The spin of six strongly repelling electrons on a seven-site cluster with 14 bonds

The seven sites have one orbital each, and the 14 bonds are 1–2–…–7, 1–6, 1–7, 2–7, 3–5, 3–6, 4–6, 4–7 and 5–7. The Hamiltonian is H = −t Σ hᵢⱼ + U Σ nᵢ↑nᵢ↓, where hᵢⱼ = Σσ (c†ᵢσ cⱼσ + h.c.) hops along a bond. Here t = −1, so energies are in units of |t|.

This finite Hubbard model holds six electrons, and E(S) is its lowest energy with total spin S. Which spin does the ground state have at large U, and from which U on can that be proved?

Each U that suffices for the proof is rounded up, as are bounds marked ≤, and any U up to which a trial state wins is rounded down. Ratios and percentages come from the printed numbers.

The one-electron levels are −2.30924, −1.69671, −1, −0.51185, 0.20468, 1.17838 and 4.13474. The fully polarized state fills the lowest six, for an energy of −4.1347 at any U. There is one hole, and the product of the matrix elements −t is positive around every loop, so Nagaoka's theorem puts that state among the lowest at U = ∞. Let T be the hopping, P project on states with no doubly occupied site, and Q = 1 − P. At U = ∞ only PTP is left.

S | multiplets in P | in Q | lowest of T | lowest of PTP
0 | 35 | 455 | −10.0119 | −3.4195
1 | 63 | 525 | −9.5238 | −3.8368
2 | 35 | 105 | −7.6224 | −3.9740
3 | 7 | 0 | −4.1347 | −4.1347

The septet wins at U = ∞, and since that state feels no repulsion, its energy E* ≈ −4.1347 is an upper bound at every U. For another spin, let γ be the height of PTP above E*, and κ the depth of T below E*, so that Q(H − E*)Q ≥ U − κ. With B = QTP, the Schur complement shows that this spin lies above E* once U > κ + ‖B(PTP − E*)⁻¹B†‖, and more crudely once U > κ + ‖B‖²/γ. For S = 2 the crude value is about 3.4877 + 17.44/0.1607. Keeping all of QHQ gives the exact U at which the spin passes E*. Each value is rounded up and verified (0.2 s in all), and covers every larger U.

S | κ | γ | ‖B‖² | U that suffices: crude | with the resolvent | with all of QHQ
0 | 5.8772 | 0.7152 | 27.85 | 44.9 | 22.7 | 15.6
1 | 5.3891 | 0.2979 | 24.57 | 87.9 | 36.4 | 30.2
2 | 3.4877 | 0.1607 | 17.44 | 113 | 36.5 | 32.2

So the ground state is a septet for every U ≥ 32.2. The crude test asks for 3.5 times that, and the resolvent for 1.13 times. Trial states show where full polarization fails. Moving the top electron to the lowest orbital with its spin reversed gains 3.4876, and costs U times the double occupancy Σ⟨nᵢ↑⟩⟨nᵢ↓⟩ = 0.5768×0.0246 + 0.6631×0.2592 + 0.8082×0.2953 + 2×0.7120×0.0435 + 0.7850×0.1078 + 0.7428×0.2261 ≈ 0.739. A Gutzwiller factor g on the doubly occupied amplitudes trades one for the other.

g | ⟨T⟩ − E* ≤ | double occupancy ≤ | beats E* for U <
1 | −3.4876 | 0.73926 | 4.71
0.7 | −3.3090 | 0.58146 | 5.69
0.5 | −2.7942 | 0.41479 | 6.73
0.3 | −1.6374 | 0.20329 | 8.05
0.2 | −0.7634 | 0.10186 | 7.49
0.1 | 0.2454 | 0.02757 | never

The best state with one reversed spin beats E* up to U = 32.1. The threshold for full polarization therefore lies between 32.1 and 32.2. The table's best Gutzwiller state gets to 25% of the latter. Uncertified values of E(S) − E*, for the spins that depend on U, are:

U | S = 0 | S = 1 | S = 2
1 | −4.540 | −4.348 | −2.790
2 | −3.406 | −3.471 | −2.190
5 | −1.720 | −1.766 | −1.059
10 | −0.530 | −0.697 | −0.435
20 | 0.173 | −0.162 | −0.113
50 | 0.503 | 0.121 | 0.060
100 | 0.610 | 0.211 | 0.111

Other electron numbers N < 7 go the same way.

N | E* | other S | κ | γ | ‖B‖² | U with the resolvent | with all of QHQ
2 | −4.0060 (S = 1) | 0 | 0.6125 | 0.3013 | 16.95 | 11.1 | 6.41
3 | −5.0060 (S = 3/2) | 1/2 | 1.3092 | 0.0475 | 19.14 | 85.9 | 81.2
4 | −5.6126 (S = 1) | 0 | 2.3993 | 0.2913 | 24.57 | 29.2 | 24.1
4 | the same | 2 | −0.0948 | 0.0948 | 0.00 | 0 | 0
5 | −5.5686 (S = 3/2) | 1/2 | 3.4433 | 0.0152 | 25.07 | 529 | 524
5 | the same | 5/2 | −0.2555 | 0.2555 | 0.00 | 0 | 0